Proving Temple's hypothesis for ¹A₁g, ³E₁u and ¹E₁u in H₆⁴⁺ (regular hexagon, R = 2 bohr)

Two electrons move in the continuum around fixed nuclei: H(1), H(2), H(3), H(4), H(5) and H(6) go round a regular hexagon of side R, where R = 2. In atomic units Ĥ = h₁ + h₂ + 1/r₁₂, with h = −∇²/2 − 1/r_H(1) − 1/r_H(2) − 1/r_H(3) − 1/r_H(4) − 1/r_H(5) − 1/r_H(6). Energies omit the nuclear repulsion, 6·1/2 + 6·1/3.464 + 3·1/4 ≈ 5.482. The point group is D6h, with H(1) at (2.00, 0, 0) and the others placed by symmetry. In each of the sectors ¹A₁g (totally symmetric), ³E₁u (transforming like x) and ¹E₁u, the levels are E₀ ≤ E₁ ≤ …, with each multiplet counted once. How much repulsion must a bound on E₁ keep for Temple's inequality to bound E₀?

Bounds are rounded outwards (lower ones and ρ down, upper ones up). Gaps and widths come from the printed numbers, and the gaps are rounded up.

For a normalized ψ of K symmetrized correlated Gaussians, λ = ⟨Ĥ⟩ is an upper bound and r = (Ĥ − λ)ψ is the residual. If λ < ρ ≤ E₁, then (Ĥ − E₀)(Ĥ − ρ) ≥ 0, which gives Temple's E₀ ≥ λ − ‖r‖²/(ρ − λ). Even with half its kinetic energy, h is certified to stay above −3.4. So with T the electrons' kinetic energy and any s > 0, Ĥ + c ≥ (T + s)/2 for c = 6.8 + s/2. Dividing the product by Ĥ + c discounts the residual's short wavelengths, and gives the weighted bound E₀ ≥ λ − μ(ρ + c)/(ρ − λ) for a certified μ ≥ 2⟨r|(T + s)⁻¹|r⟩. Both norms are rounded up far enough to cover the rounding of λ.

The states of h below −0.92 are counted by the eigenvalues above 1 of its Birman–Schwinger kernel. Expanding that in 1224 Sturmians, with a bound on the rest, shows that eigenvalue number 24 is at most 0.964, so there are only 23: 4×a₁g + 3×e₁u + 2×e₂g + 3×a₂u + b₁u + e₁g + b₂u + e₂u. Gaussian orbitals |i⟩ approximate those, and e₁g + a₁g + b₁u + e₁u + b₂u more allow for correlation. Bounds on their residuals prove h ≥ Σ eᵢ|i⟩⟨i| − 0.92(1 − P), where P projects on all 30. These are the main ones used below, with their radius about the centre of charge and their e:

orbital | √⟨r²⟩ | e
1a₁g | 1.88 | −2.6537
1e₁u | 2.17 | −2.3469
1e₂g | 2.44 | −1.8955
2a₁g | 2.6 | −1.6153
1b₁u | 2.7 | −1.4984
3a₁g | 3.2 | −1.3216
2e₁u | 3.8 | −1.2375
1b₂u | 3.2 | −1.1973

Without repulsion a configuration has its bare energy, the sum of its e. A state with an electron outside P is only known to lie above −2.6537 − 0.92 = −3.5737, a ceiling on every bound from these orbitals. Bazley's projection restores part of the repulsion: by Cauchy–Schwarz, 1/r₁₂ is at least the operator that is (Q r₁₂ Q)⁻¹ on a set Q of configurations and 0 elsewhere, so that replacement lowers every level. A bound is set either by an eigenvalue of the matrix inside Q or by something left outside. Q starts from the lowest two configurations. Each later step adds the lowest one outside if that holds the bound down, and otherwise the one that gains most at that step. The first few give a certificate: with their bare energies D on a diagonal and a rounded matrix M ≥ Q r₁₂ Q, completing squares in D + M⁻¹ − x leaves as many negative ones as there are eigenvalues below x. That is done with the exact M⁻¹ and shown rounded, without terms under 0.0005, and rounding M and x can leave it a little below the table's row for the same configurations. The conclusions use each table's last row, and not these short certificates. Each table also shows how far below λ the two bounds on E₀ fall with that ρ, rounded up.

¹A₁g has 5·6/2 (a₁g⊗a₁g) + 4·5/2 (e₁u⊗e₁u) + 2·3/2 (e₂g⊗e₂g) + 3·4/2 (a₂u⊗a₂u) + 2·3/2 (b₁u⊗b₁u) + 2·3/2 (e₁g⊗e₁g) + 2·3/2 (b₂u⊗b₂u) + 1·2/2 (e₂u⊗e₂u) = 44 configurations. With K = 128 (110 s), λ = −4.85799445, ‖r‖² = 0.0103, s = 1, c = 7.3 and μ = 1.90×10⁻⁶.

added to Q | its bare energy | ρ set by | ρ | ρ − λ | Temple gap | weighted gap
nothing |  | (1e₁u)² | −4.694 | 0.16399445 | 0.0629 | 0.00003020
(1a₁g)² | −2.6537 − 2.6537 = −5.3074 | (1e₁u)² | −4.694 | 0.16399445 | 0.0629 | 0.00003020
(1e₁u)² | −2.3469 − 2.3469 = −4.6938 | 1a₁g 2a₁g | −4.269 | 0.58899445 | 0.0175 | 0.00000978
1a₁g 2a₁g | −2.6537 − 1.6153 = −4.2690 | Q's matrix | −4.262 | 0.59599445 | 0.0173 | 0.00000969
(1e₂g)² | −1.8955 − 1.8955 = −3.7910 | Q's matrix | −4.241 | 0.61699445 | 0.0167 | 0.00000943
1e₁u 2e₁u | −2.3469 − 1.2375 = −3.5844 | Q's matrix | −4.232 | 0.62599445 | 0.0165 | 0.00000932
(2a₁g)² | −1.6153 − 1.6153 = −3.2306 | Q's matrix | −4.229 | 0.62899445 | 0.0164 | 0.00000928
all 44 |  | Q's matrix | −4.210 | 0.64799445 | 0.0159 | 0.00000907

Dropping the repulsion already gives ρ > λ. For the first three, with x = −4.265:

rows of M | rows of M⁻¹, to four decimals | diagonal of D + M⁻¹ − x
2.46  −0.79  0.53 | 0.4583  0.1194  −0.0624 | −0.5841
−0.79  2.74  −0.56 | 0.1194  0.4115  0.0593 | −0.0173
0.53  −0.56  2.82 | −0.0624  0.0593  0.3781 | 0.3741

The quadratic form is about −0.584(v₁ − 0.204v₂ + 0.107v₃)² + 0.381(v₃ + 0.122v₂)² + 0.0014v₂². Outside Q nothing is below 1a₁g 3a₁g at −3.9753, so E₁ ≥ −4.265, against the table's −4.262.

³E₁u has 5·4 (a₁g⊗e₁u) + 4·2 (e₁u⊗e₂g) + 2·2 (e₂g⊗b₁u) + 2·2 (e₂g⊗b₂u) + 3·2 (a₂u⊗e₁g) + 2·1 (e₁g⊗e₂u) = 44 configurations. With K = 128 (110 s), λ = −4.6658606, ‖r‖² = 0.0142, s = 1, c = 7.3 and μ = 5.66×10⁻⁶.

added to Q | its bare energy | ρ set by | ρ | ρ − λ | Temple gap | weighted gap
nothing |  | 1e₁u 1e₂g | −4.243 | 0.4228606 | 0.0336 | 0.0000410
1a₁g 1e₁u | −2.6537 − 2.3469 = −5.0006 | 1e₁u 1e₂g | −4.243 | 0.4228606 | 0.0336 | 0.0000410
1e₁u 1e₂g | −2.3469 − 1.8955 = −4.2424 | 1e₁u 2a₁g | −3.963 | 0.7028606 | 0.0203 | 0.0000269
1e₁u 2a₁g | −2.3469 − 1.6153 = −3.9622 | Q's matrix | −3.900 | 0.7658606 | 0.0186 | 0.0000252
1e₂g 1b₁u | −1.8955 − 1.4984 = −3.3939 | Q's matrix | −3.893 | 0.7728606 | 0.0184 | 0.0000250
1e₂g 1b₂u | −1.8955 − 1.1973 = −3.0928 | 1a₁g 2e₁u | −3.892 | 0.7738606 | 0.0184 | 0.0000250
1a₁g 2e₁u | −2.6537 − 1.2375 = −3.8912 | Q's matrix | −3.888 | 0.7778606 | 0.0183 | 0.0000249
all 44 |  | Q's matrix | −3.877 | 0.7888606 | 0.0181 | 0.0000246

Dropping the repulsion already gives ρ > λ. For the first three, with x = −3.902:

rows of M | rows of M⁻¹, to four decimals | diagonal of D + M⁻¹ − x
3.22  −0.54  −0.61 | 0.3305  0.0536  0.0579 | −0.7681
−0.54  3.05  0.26 | 0.0536  0.3388  −0.0171 | −0.0016
−0.61  0.26  3.24 | 0.0579  −0.0171  0.3209 | 0.2607

The quadratic form is about −0.768(v₁ − 0.070v₂ − 0.075v₃)² + 0.265(v₃ − 0.049v₂)² + 0.0015v₂². Outside Q nothing is below 1a₁g 2e₁u at −3.8912, so E₁ ≥ −3.902, against the table's −3.900.

¹E₁u has 5·4 (a₁g⊗e₁u) + 4·2 (e₁u⊗e₂g) + 2·2 (e₂g⊗b₁u) + 2·2 (e₂g⊗b₂u) + 3·2 (a₂u⊗e₁g) + 2·1 (e₁g⊗e₂u) = 44 configurations. With K = 128 (120 s), λ = −4.4647887, ‖r‖² = 0.0220, s = 1, c = 7.3 and μ = 1.17×10⁻⁵.

added to Q | its bare energy | ρ set by | ρ | ρ − λ | Temple gap | weighted gap
nothing |  | 1e₁u 1e₂g | −4.243 | 0.2217887 | 0.0992 | 0.0001613
1a₁g 1e₁u | −2.6537 − 2.3469 = −5.0006 | 1e₁u 1e₂g | −4.243 | 0.2217887 | 0.0992 | 0.0001613
1e₁u 1e₂g | −2.3469 − 1.8955 = −4.2424 | 1e₁u 2a₁g | −3.963 | 0.5017887 | 0.0439 | 0.0000779
1e₁u 2a₁g | −2.3469 − 1.6153 = −3.9622 | 1a₁g 2e₁u | −3.892 | 0.5727887 | 0.0385 | 0.0000697
1a₁g 2e₁u | −2.6537 − 1.2375 = −3.8912 | Q's matrix | −3.856 | 0.6087887 | 0.0362 | 0.0000662
1e₂g 1b₁u | −1.8955 − 1.4984 = −3.3939 | Q's matrix | −3.842 | 0.6227887 | 0.0354 | 0.0000650
1e₂g 1b₂u | −1.8955 − 1.1973 = −3.0928 | Q's matrix | −3.838 | 0.6267887 | 0.0351 | 0.0000647
all 44 |  | Q's matrix | −3.821 | 0.6437887 | 0.0342 | 0.0000633

Dropping the repulsion already gives ρ > λ. For the first three, with x = −3.857:

rows of M | rows of M⁻¹, to four decimals | diagonal of D + M⁻¹ − x
2.10  −0.71  0.05 | 0.5181  0.1245  0.0078 | −0.6255
−0.71  2.98  −0.39 | 0.1245  0.3715  0.0476 | −0.0139
0.05  −0.39  2.91 | 0.0078  0.0476  0.3499 | 0.2447

The quadratic form is about −0.626(v₁ − 0.199v₂ − 0.012v₃)² + 0.245(v₃ + 0.201v₂)² + 0.0009v₂². Outside Q nothing is below 1a₁g 2e₁u at −3.8912, so E₁ ≥ −3.8912.

Below, E₀ is enclosed by λ and the smallest gap. Separate Ritz calculations bound E₁ from above. The width of E₀'s enclosure is given relative to the ionization energy (the ion's ground energy, from a separate trial function, less this level's upper bound: −2.653 + 4.857 = 2.204 for ¹A₁g, −2.653 + 4.665 = 2.012 for ³E₁u, −2.653 + 4.464 = 1.811 for ¹E₁u).

sector | leading configurations of E₀ → E₁ (uncertified) | E₀ | width | E₁ | E₁ − E₀
¹A₁g | (1a₁g)² (92%) → (1e₁u)² (86%) | [−4.85800352, −4.85799445] | 0.00041% | [−4.21, −4.177] | [0.647, 0.682]
³E₁u | 1a₁g 1e₁u (98%) → 1e₁u 1e₂g (97%) | [−4.6658852, −4.6658606] | 0.0012% | [−3.877, −3.862] | [0.788, 0.804]
¹E₁u | 1a₁g 1e₁u (91%) → 1e₁u 1e₂g (77%) | [−4.4648520, −4.4647887] | 0.0035% | [−3.821, −3.784] | [0.643, 0.681]

The second Ritz value of ψ's Gaussians, −3.780 in ¹E₁u, is above E₁ and would be a false ρ. The lowest triplet is ³E₁u, as the same methods give ³A₂g ≥ −4.3282, ³E₂g ≥ −4.1886, ³A₂u ≥ −4.0341 and at least −3.9741 in every other sector.